Metropolis dynamics of an Ising chain with a three-spin coupling

Each site of an infinite chain has a spin + or −. A configuration's weight has a factor 3/2 for each triple of consecutive spins whose product is +, 1/2 for each pair of equal neighbours and 1/2 for each + spin. Each site flips at the rate min(1, new weight/old weight). Bound the generator's gap Δ in equilibrium.

All bounds are rounded outwards (lower ones down, upper ones up), and the certificate's g − Σa is rounded down. The percentage width comes from the printed bounds.

Minus the generator is H = Σhᵢ, where hᵢ flips site i (the dot), and is a projector times the sum g of its two rates:
context | + → − | − → + | g
++·++ | 1 | 27/64 | 91/64
++·+− −+·++ | 1 | 3/16 | 19/16
++·−+ +−·++ −+·−− −−·+− | 1 | 1/3 | 4/3
++·−− −−·++ | 1 | 3/4 | 7/4
+−·+− −+·−+ | 1 | 4/27 | 31/27
+−·−+ | 3/4 | 1 | 7/4
+−·−− −−·−+ | 1/3 | 1 | 4/3
−+·+− | 1 | 1/12 | 13/12
−−·−− | 4/27 | 1 | 31/27

Path coupling gives Δ ≥ κ if a one-site difference between two copies always heals faster, by κ, than it spreads. It spreads to a neighbour at the difference of that neighbour's two flip rates. The worst contexts, one for each net rate:
context | healing rate | spreading rates at offsets −2,−1,1,2 | net
−+−−·−−+− | 31/27 | 5/27, 23/27, 23/27, 5/27 | −25/27
++−−·+−−− | 4/3 | 5/12, 2/3, 23/27, 5/12 | −55/54
−−−+·+−−− | 13/12 | 5/12, 2/3, 2/3, 5/12 | −13/12
++−−·−−+− | 31/27 | 5/12, 23/27, 23/27, 5/27 | −125/108
++−−·−−++ | 31/27 | 5/12, 23/27, 23/27, 5/12 | −25/18
So it fails.

On 2 free sites (in parentheses) between fixed ones, the slowest blocks of H are
++(++,+−,−+,−−)−− (and 1 more with this spectrum): [[96,−48,−48,0], [−36,84,0,−48], [−9,0,25,−16], [0,−36,−48,84]]/48, characteristic polynomial x(768x³ − 4624x² + 8376x − 4505), eigenvalues 0, 0.990, 1.88, 3.15
+−(++,+−,−+,−−)−+ (and 1 more with this spectrum): [[54,−27,−27,0], [−4,13,0,−9], [−4,0,13,−9], [0,−27,−27,54]]/27, eigenvalues 0, 13/27, 2, 67/27
+−(++,+−,−+,−−)−− (and 1 more with this spectrum): [[54,−27,−27,0], [−9,18,0,−9], [−4,0,8,−4], [0,−27,−27,54]]/27, characteristic polynomial x(x − 2)(81x² − 240x + 94), eigenvalues 0, (40 − √754)/27, 2, (40 + √754)/27
−+(++,+−,−+,−−)−− (and 1 more with this spectrum): [[24,−12,−12,0], [−9,21,0,−12], [−1,0,5,−4], [0,−4,−12,16]]/12, characteristic polynomial x(144x³ − 792x² + 1313x − 660), eigenvalues 0, 0.971, 1.63, 2.90

On 3 free sites, the slowest blocks of H are
+−(+++,++−,+−+,+−−,−++,−+−,−−+,−−−)−+: [[324,−108,−108,0,−108,0,0,0], [−36,252,0,−108,0,−108,0,0], [−9,0,171,−81,0,0,−81,0], [0,−36,−108,180,0,0,0,−36], [−36,0,0,0,252,−108,−108,0], [0,−16,0,0,−16,48,0,−16], [0,0,−108,0,−36,0,180,−36], [0,0,0,−108,0,−108,−108,324]]/108, eigenvalues 0, 0.409, 4/3, 1.97, 2.37, …
+−(+++,++−,+−+,+−−,−++,−+−,−−+,−−−)−− (and 1 more with this spectrum): [[324,−108,−108,0,−108,0,0,0], [−81,297,0,−108,0,−108,0,0], [−9,0,126,−36,0,0,−81,0], [0,−36,−108,180,0,0,0,−36], [−36,0,0,0,252,−108,−108,0], [0,−16,0,0,−36,68,0,−16], [0,0,−108,0,−36,0,160,−16], [0,0,0,−108,0,−108,−108,324]]/108, eigenvalues 0, 0.447, 1.30, 1.94, 2.13, …

A short certificate, checked exactly, is M = 0.5{h₁,h₂} + 0.5{h₂,h₃} + {h₁,h₃} + ΣᵢΣ_P aᵢ(P) g(P) Pᵢ ≥ 0, where h = Σg(P) P, with one projector P for each context:
context | g | a₁, a₂, a₃ | g − Σa
++·++ | 91/64 | 0.2, 0.8, 0.09 | 0.331875
++·+− | 19/16 | −0.25, 0.75, 0.35 | 0.3375
++·−+ | 4/3 | 0.15, −0.6, 1.45 | 0.333
++·−− | 7/4 | 0.4, −0.4, 1.42 | 0.33
+−·++ | 4/3 | 1.4, −0.6, 0.2 | 0.333
+−·+− | 31/27 | 0.29, 0.49, 0.03 | 0.338
+−·−+ | 7/4 | 0.4, 0.52, 0.5 | 0.33
+−·−− | 4/3 | 0.35, 0.65, 0 | 0.333
−+·++ | 19/16 | 0.35, 0.75, −0.25 | 0.3375
−+·+− | 13/12 | −0.1, 0.9, −0.05 | 0.333
−+·−+ | 31/27 | 0.03, 0.5, 0.28 | 0.338
−+·−− | 4/3 | 0.15, 0.36, 0.49 | 0.333
−−·++ | 7/4 | 1.39, −0.37, 0.4 | 0.33
−−·+− | 4/3 | 0.47, 0.36, 0.17 | 0.333
−−·−+ | 4/3 | 0.02, 0.63, 0.35 | 0.333
−−·−− | 31/27 | 0.17, 0.46, 0.18 | 0.338
The anticommutators have total weight 1 at each distance up to 2, as in H², and farther terms commute and have products ≥ 0. So the translates of M add up to at most H² − 0.33H, and Δ ≥ 0.33.

The transfer matrix on ++, +−, −+, −− is [[3,8,0,0], [0,0,4,6], [2,12,0,0], [0,0,6,4]]/8. From 256x⁴ − 224x³ − 144x² − 80x + 25 = 0 its top eigenvalue is 1.400, with left vector (1, 5.107, 4.102, 4.254) and right (1, 1.025, 1.277, 1.064). Unrounded, these give P(+++) = 0.0167, P(++−) = 0.0458, P(+−+) = 0.1455, P(+−−) = 0.1818, P(−++) = 0.0458, P(−+−) = 0.2816, P(−−+) = 0.1818, P(−−−) = 0.1010.

Upper bounds. A test function Σₓe^(ikx)uₓ gives Δ ≤ f/S, its Dirichlet form over its variance, per site. Below, [w] is 1 where the string w occurs and 0 elsewhere. For u = spin at k = π, f sums probability × rate × |change|² over one direction of each move that contributes: ++(−→+)++ 0.0028446 × 27/64 × 4; ++(−→+)+− 0.017502 × 3/16 × 4; ++(−→+)−+ 0.016345 × 1/3 × 4; ++(−→+)−− 0.0090759 × 3/4 × 4; −+(−→+)++ 0.017502 × 3/16 × 4; −+(−→+)+− 0.10768 × 1/12 × 4; −+(−→+)−+ 0.10056 × 4/27 × 4; −+(−→+)−− 0.055841 × 1/3 × 4; −(−→+)− 0.10096 × 1 × 4; +−(−→+)++ 0.016345 × 1/3 × 4; +−(−→+)+− 0.10056 × 4/27 × 4; −−(−→+)++ 0.0090759 × 3/4 × 4; −−(−→+)+− 0.055841 × 1/3 × 4. S is the Fourier sum of the covariances at all distances, and both come from unrounded values. The best few distinct bounds from each length of string, with k the best multiple of π/2 or π/3 for each u:
u | mean | covariance at distance 0, 1, … | k | S | f | Δ ≤
spin | −0.220 | 0.951, −0.358, 0.0411 | π | 1.603 | 0.8369 | 0.523
[+−] | 0.327 | 0.220, −0.107, 0.0180 | π | 0.435 | 0.301 | 0.692
[−−] | 0.283 | 0.203, 0.0210, −0.0439 | 2π/3 | 0.2735 | 0.1925 | 0.704
[+−−] | 0.182 | 0.149, −0.0331, −0.0331 | 2π/3 | 0.2706 | 0.2411 | 0.891
[−+−] | 0.282 | 0.202, −0.0793, 0.0284 | π | 0.3839 | 0.2104 | 0.549
[+−−+] | 0.117 | 0.103, −0.0137, −0.0137, 0.0222 | 2π/3 | 0.1856 | 0.1304 | 0.703
Optimizing u on 3, 4, 5, 7, 9 sites (4, 8, 16, 64, 256 parameters, 0.4 s) gives Δ ≤ 0.452, 0.4436, 0.4430, 0.4427, 0.4427 at k = 19π/24.

Lower bounds. Let εₘ be the least nonzero level of m consecutive terms with the worst fixed boundary. Terms more than 2 apart commute, so their products are ≥ 0, and ‖h‖ ≤ 7/4. Squaring the block and adding its translates, as Knabe did, then gives Δ ≥ (mεₘ − 2² × 7/4)/(m − 2), which no length below makes positive. More flexibly, a semidefinite program makes Σᵢⱼhᵢhⱼ/(m − |i − j|) − γΣhᵢ/m + Y⊗1 − 1⊗Y ≥ 0 on the block, where Y acts on the excited states of m − 1 terms, within each class of strings that they connect. Over all translates Y cancels and only distant products are missing, so H² ≥ γH and Δ ≥ γ.
m | largest matrix | εₘ ≥ | that boundary | unknowns in Y | γ | seconds
3 | 8 | 0.4087 | +−…−+ | 96 | 0.393 | 0.05
4 | 16 | 0.4293 | +−…+− | 448 | 0.430 | 0.1
5 | 32 | 0.4391 | +−…−+ | 1920 | 0.4395 | 2
6 | 64 | 0.4392 | +−…−+ | – | not run | 0.03
7 | 128 | 0.4334 | +−…−+ | – | not run | 0.1
8 | 256 | 0.4326 | +−…−+ | – | not run | 0.5

What mattered at m = 5. Each version of that inequality is limited by a worst block state (uncertified), whose products at distance 0, 1, … add up to about the best γ, in units of its energy. With Y = 0 it has 16.2, 27.3, 13.0, 27.3, 16.2% of its energy on successive terms (averaged over degenerate states), whereas Y forces equal shares.
version | % of its energy in the leading contexts | products by distance | γ
Y = 0 | −−·−−: 18, +−·+−: 13, −+·−+: 13, +−·−−: 12, the rest: 44 | 1.271, −0.974, −0.061, 0.010, 0.001 | 0.247
no products beyond distance 2 | −−·−−: 17, −+·−−: 14, −−·+−: 14, +−·+−: 11, the rest: 44 | 1.276, −0.806, −0.058 | 0.412
full | −−·−−: 14, −+·−−: 14, −−·+−: 14, +−·−−: 10, the rest: 48 | 1.292, −0.840, −0.027, 0.014, 0.001 | 0.4395

So 0.4395 ≤ Δ ≤ 0.4427, a width of 0.72% of the upper bound.